Barta's bound for the XXZ model on a 12-site fragment of the simple cubic lattice

For 12 spins 1/2, H = Σ (SᵢˣSⱼˣ + SᵢʸSⱼʸ + 0.5 SᵢᶻSⱼᶻ) over 16 bonds: 1–2, 1–5, 2–3, 2–6, 3–8, 4–5, 5–6, 5–7, 5–10, 6–8, 7–8, 7–11, 8–9, 8–12, 10–11, 11–12. Bound the lowest energy E with total Sᶻ = 0, and the step from E to the lowest energy with Sᶻ = 1.

Bounds are rounded outwards (lower ones down, upper ones up) unless marked “about”. Errors and the step's range come from the printed bounds.

Rotating the sublattice {2,5,8,11} by π about z (Marshall) makes every exchange element −1/2, so E ≥ min Hψ/ψ for any ψ > 0 on the 924 configurations with 6 spins down. If a counts antiparallel bonds, ψ = 1 has Hψ/ψ = 2 − 0.75a. As a is at most 14 and averages 16×2×6×6/(12×11) = 96/11, −8.5 ≤ E ≤ −4.545.

Take ψ = tᵃ with t = 1.21. Exchanging an antiparallel bond's spins adds −½t^(the change in a) to the diagonal energy. The worst configuration at each a:
a | configurations | down spins of the worst | Hψ/ψ
14 | 2 | {2,4,5,8,9,11} | −1.5 − ½(8t⁻³ + 6t⁻⁴) ≥ −5.158
13 | 16 | {1,3,6,7,9,10} | −1.25 − ½(t⁻¹ + 2t⁻² + 5t⁻³ + 5t⁻⁴) ≥ −4.924
12 | 44 | {1,3,4,6,8,11} | −1 − ½(4 + 4t⁻¹ + 2t⁻² + 2t⁻³) ≥ −5.901
11 | 88 | {1,3,4,7,8,10} | −0.75 − ½(t² + 2t + 2 + 2t⁻¹ + 2t⁻² + 2t⁻³) ≥ −5.766
10 | 140 | {2,4,6,7,9,11} | −0.5 − ½(4t + 6) ≥ −5.920
9 | 192 | {1,3,5,7,8,10} | −0.25 − ½(3t² + 4t + 2) ≥ −5.867
8 | 224 | {3,5,6,7,8,10} | −½(2t³ + 4t² + 2t) ≥ −5.910
7 | 136 | {3…8} | 0.25 − ½(t⁴ + 3t³ + 2t² + t) ≥ −5.549
6 | 58 | {4…9} | 0.5 − ½(2t⁴ + 4t³) ≥ −5.187
5 | 16 | {1,2,4,5,6,7} | 0.75 − ½(t⁵ + t⁴ + t³ + 2t²) ≥ −3.969
4 | 8 | {1,2,4,5,6,10} | 1 − ½(2t⁶ + 2t³) ≥ −3.910
So E ≥ −5.920. Raising t worsens the row a = 10, and lowering it a = 12. Numerically, those values of a hold 21% and 15% of the true state's weight.

For comparison, a star of d bonds with Sᶻ = m has its lowest level at −Δ/4 − ½√((d+1)²/4 + (Δ² − 1)m²) if |m| ≤ (d − 1)/2, where Δ = 0.5 is the zz coupling. Its polarized states, at Δd/4, lie higher. H is the sum of the stars of 3 and 5 bonds around {2,5,8,11}, with the minima −0.125 − 4/4 and −0.125 − 6/4, so E ≥ −2×1.125 − 2×1.625 = −5.5.

The eigenvector certifies −5.16362 ≤ E ≤ −5.16361. Barta's and Rayleigh's bounds, each optimized, with parameters counted after symmetry and errors relative to that upper end:
  tᵃ (1 parameter): −5.914 (15%) and −5.074 (1.7%)
  a factor per bond (5 parameters): −5.650 (9.4%) and −5.114 (0.96%)
  + pairs at distance 2 (14 parameters): −5.343 (3.5%) and −5.1569 (0.13%)
  + all pairs (18 parameters): −5.294 (2.5%) and −5.1599 (0.072%)
Rayleigh's best t is about 1.239, and at its unrounded value Barta's bound is about −6.2.

With 5 spins down, such functions give [−5.251, −5.0683]. So by them alone the step lies between −5.251 + 5.1599 = −0.0911 and −5.0683 + 5.294 = 0.2257, which doesn't even show its sign. That sector's eigenvector certifies [−5.07782, −5.07781], and the two eigenvectors narrow the difference to [0.08579, 0.08581].